Building the Kantorovich potential of three electrons on 10 sites of a diamond lattice

A finite lattice model has three electrons, at most one per site. With coordinates in units of 1/√3, the sites are A (4,0,0), B (2,2,0), C (0,4,0), D (3,1,1), E (1,3,1), F (2,0,2), G (6,0,2), H (0,2,2), J (2,4,2), K (3,3,3). The softened Coulomb pair energy 120/(r + 1) is rounded to w = 60, 46, 41, 36, 34, 31, 28, 27, 26, 23 at squared distances r² = 1, 8/3, 11/3, 16/3, 19/3, 8, 32/3, 35/3, 40/3, 56/3. The mean occupations are ρ = A 0.2, B 0.25, C 0.9, D 0.85, E 0.25, F 0.2, G 0.05, H 0.1, J 0.1, K 0.1. A plan is a mixture of configurations (lists of occupied sites) with these means, and V is the least mean repulsion of any plan. No quantum state with these occupations has less.

The pair energies are
   B  C  D  E  F  G  H  J  K
A 46 28 60 34 46 46 31 31 34
B    46 60 60 46 31 46 46 41
C       34 60 31 23 46 46 34
D          46 60 41 41 41 46
E             41 27 60 60 46
F                36 46 36 41
G                   26 28 34
H                      46 41
J                         60

Given any potential u on the sites, call a configuration's repulsion minus its sum of u its net energy. If c is the lowest of the 120 net energies, averaging gives V ≥ c + Σ u_i ρ_i. Start from the Hartree potential Σ_{j≠i} w_ij ρ_j, rounded: u = A 117, B 141, C 81, D 96, E 141, F 124, G 95, H 128, J 128, K 118. The lowest are AHJ, BFJ, with c = 108 − 117 − 128 − 128 = −265, so V ≥ −265 + 315.35 = 50.35.

If every lowest configuration has at most k electrons in a set S, but ρ(S) > k, raising u on S by δ gains δ(ρ(S) − k), until a fuller configuration ties. Each step scans many sets for an S with a large gain. It lists the configurations that are lowest, then one that ties with them soonest and its present net energy.
1. S = BCD has ρ = 2 but gets at most 1 from AHJ, BFJ. BCF has 2 there, at 123 − 141 − 81 − 124 = −223, so δ = 42. Now u = (117, 183, 123, 138, 141, 124, 95, 128, 128, 118), c = −307, V ≥ 92.35.
2. S = ACDEFGHJK has ρ = 2.75 but gets 2 from BCF, BFJ. CDH has 3 there, at 121 − 123 − 138 − 128 = −268, so δ = 39. Now u = (156, 183, 162, 177, 180, 163, 134, 167, 167, 157), c = −385, V ≥ 121.6.
3. S = ACDEFG has ρ = 2.45 but gets at most 2 from BCF, BFJ, CDH, CDJ. CDE has 3 there, at 140 − 162 − 177 − 180 = −379, so δ = 6. Now u = (162, 183, 168, 183, 186, 169, 140, 167, 167, 157), c = −397, V ≥ 124.3.
4. S = ABDK has ρ = 1.4 but gets 1 from BCF, CDE, CDH, CDJ. BCD has 2 there, at 140 − 183 − 168 − 183 = −394, so δ = 3. Now u = (165, 186, 168, 186, 186, 169, 140, 167, 167, 160), c = −400, V ≥ 125.5.
5. S = ACDFG has ρ = 2.2 but gets 2 from BCD, BCF, CDE, CDH, CDJ, CDK. CDF has 3 there, at 125 − 168 − 186 − 169 = −398, so δ = 2. Now u = (167, 186, 170, 188, 186, 171, 142, 167, 167, 160), c = −404, V ≥ 125.9.
6. S = AG has ρ = 0.25 but gets none from BCD, BCF, CDE, CDF, CDH, CDJ, CDK. ABC has 1 there, at 120 − 167 − 186 − 170 = −403, so δ = 1. Now u = (168, 186, 170, 188, 186, 171, 143, 167, 167, 160), c = −404, V ≥ 126.15.
7. S = G has ρ = 0.05 but gets none from ABC, ACD, ACF, AEF, BCD, BCF, CDE, CDF, CDH, CDJ, CDK. CDG has 1 there, at 98 − 170 − 188 − 143 = −403, so δ = 1. Now u = (168, 186, 170, 188, 186, 171, 144, 167, 167, 160), c = −404, V ≥ 126.2.

The lowest configurations can now be mixed into ρ, and such a plan attains the bound:
probability | configuration | repulsion | sum of u
0.2 | BCD | 46 + 60 + 34 = 140 | 544
0.15 | CDE | 34 + 60 + 46 = 140 | 544
0.1 | ACD | 28 + 60 + 34 = 122 | 526
0.1 | AEF | 34 + 46 + 41 = 121 | 525
0.1 | CDH | 34 + 46 + 41 = 121 | 525
0.1 | CDJ | 34 + 46 + 41 = 121 | 525
0.1 | CDK | 34 + 34 + 46 = 114 | 518
0.05 | BCF | 46 + 46 + 31 = 123 | 527
0.05 | CDF | 34 + 31 + 60 = 125 | 529
0.05 | CDG | 34 + 23 + 41 = 98 | 502
Hence V = 0.2·140 + 0.15·140 + 0.1·122 + 0.1·121 + 0.1·121 + 0.1·121 + 0.1·114 + 0.05·123 + 0.05·125 + 0.05·98 = 126.2, which is 31.45 below the mean field, Σ_{i<j} w_ij ρ_i ρ_j ≈ 157.65. Relative to that 31.45, the gap was 241% initially, 15% after step 2, 2.2% after step 4 and 0.16% after step 6.